The transverse-field Ising model on a polyhedron of 10 triangles and 1 quadrilateral, at Γ = 1

With Pauli matrices on 8 sites, H = C − Γ Σ Xᵢ and C = Σ J ZᵢZⱼ over 17 bonds:
J = −1 on the path 1–2–…–8, 1–3, 1–4, 2–4, 2–5, 3–7, 3–8, 4–7, 5–7, 5–8, 6–8
Bound the lowest energy E₀.

Bounds are rounded outwards (lower ones down, upper ones up), and the values g(b) are rounded down before they are summed. Errors come from the printed bounds.

C is least, −17, in 2 configurations, such as all up. So −17 − 8×1 = −25 ≤ E₀ ≤ −17. Give each site half of its bonds' energy, of size at most ½Σ|J|. Xᵢ anticommutes with that, so E₀ ≥ −2×√(1² + 1.5²) − 2×√(1² + 2²) − 4×√(1² + 2.5²) ≥ −18.849.

No off-diagonal element is positive, so E₀ ≥ min Hψ/ψ over configurations, for any ψ > 0 (Barta). Take ψ = r^(C/2) with r = 0.654. If flipping site i raises C by 2bᵢ, then Hψ/ψ = Σ g(bᵢ) with g(b) = −b/2 − 0.654ᵇ, which is at least −2.62 at b = 5, −2.183 at 4, −1.78 at 3, −1.428 at 2, −1.154 at 1, −1 at 0, −1.03 at −1, −1.338 at −2, −2.075 at −3, −3.467 at −4, −5.859 at −5. The worst configuration at each value of C:
C | configurations | down spins of the worst | Hψ/ψ
−17 | 2 | {} | 4g(5) + 2g(4) + 2g(3) ≥ −18.406
−11 | 4 | {1} | 2g(5) + g(4) + 3g(3) + g(2) + g(−3) ≥ −16.266
−9 | 4 | {2} | g(5) + g(4) + 4g(3) + g(1) + g(−4) ≥ −16.544
−7 | 14 | {3} | g(5) + 3g(3) + 2g(2) + g(1) + g(−5) ≥ −17.829
−5 | 18 | {1,6} | 4g(3) + 2g(2) + 2g(−3) ≥ −14.126
−3 | 22 | {2,6} | 3g(3) + g(2) + 2g(1) + g(−3) + g(−4) ≥ −14.618
−1 | 44 | {1,5} | 2g(3) + g(2) + 2g(1) + g(0) + g(−3) + g(−5) ≥ −16.23
1 | 58 | {2,7} | g(2) + 5g(1) + g(−4) + g(−5) ≥ −16.524
3 | 54 | {3,5} | 4g(1) + 2g(0) + 2g(−5) ≥ −18.334
5 | 30 | {1,3,5} | 2g(1) + g(0) + 2g(−1) + g(−2) + g(−3) + g(−5) ≥ −14.64
7 | 6 | {1,3,5,6} | 4g(−1) + 2g(−2) + 2g(−3) ≥ −10.946
So Barta's bound is E₀ ≥ −18.406.

The eigenvector certifies −17.98495 ≤ E₀ ≤ −17.98494. It has mean X ≈ 0.25, and weight ≈ 0.88 on the 2 minima of C. Optimized Barta and Rayleigh bounds, with sizes counted after symmetry, and errors from that upper end relative to the 0.98494 that it gains below −17:
  log ψ ∝ C (1 parameter): −18.400 (42%) and −17.824 (16%)
  a weight per bond (9 parameters): −18.111 (13%) and −17.846 (14%)
  + ZᵢZⱼ at distance 2 (15 parameters): −18.068 (8.4%) and −17.937 (4.9%)
  + all ZᵢZⱼ (16 parameters): −18.055 (7.1%) and −17.939 (4.7%)
  + any function of each bᵢ (25 parameters, 0.1 s): −17.9916 (0.68%) and −17.9837 (0.13%)
Minimizing ⟨H⟩ subject only to ⟨O†O⟩ ≥ 0 needs no enumeration. It gives −18.139 (16%; 52 moments) with O spanned by 1 and single Paulis, −18.139 (16%; 136 moments) with bond ZZ too and −17.9893 (0.44%; 905 moments, 0.7 s) with all bond strings.

The two simple lower bounds at other fields, each retuned:
Γ | anticommutation ≥ | r | Barta ≥ | E₀ ≤
0.25 | −17.13 | 0.49 | −17.12 | −17.06
3 | −29.54 | 0.8314 | −28.09 | −26.50
10 | −81.86 | 0.9486 | −81.00 | −80.47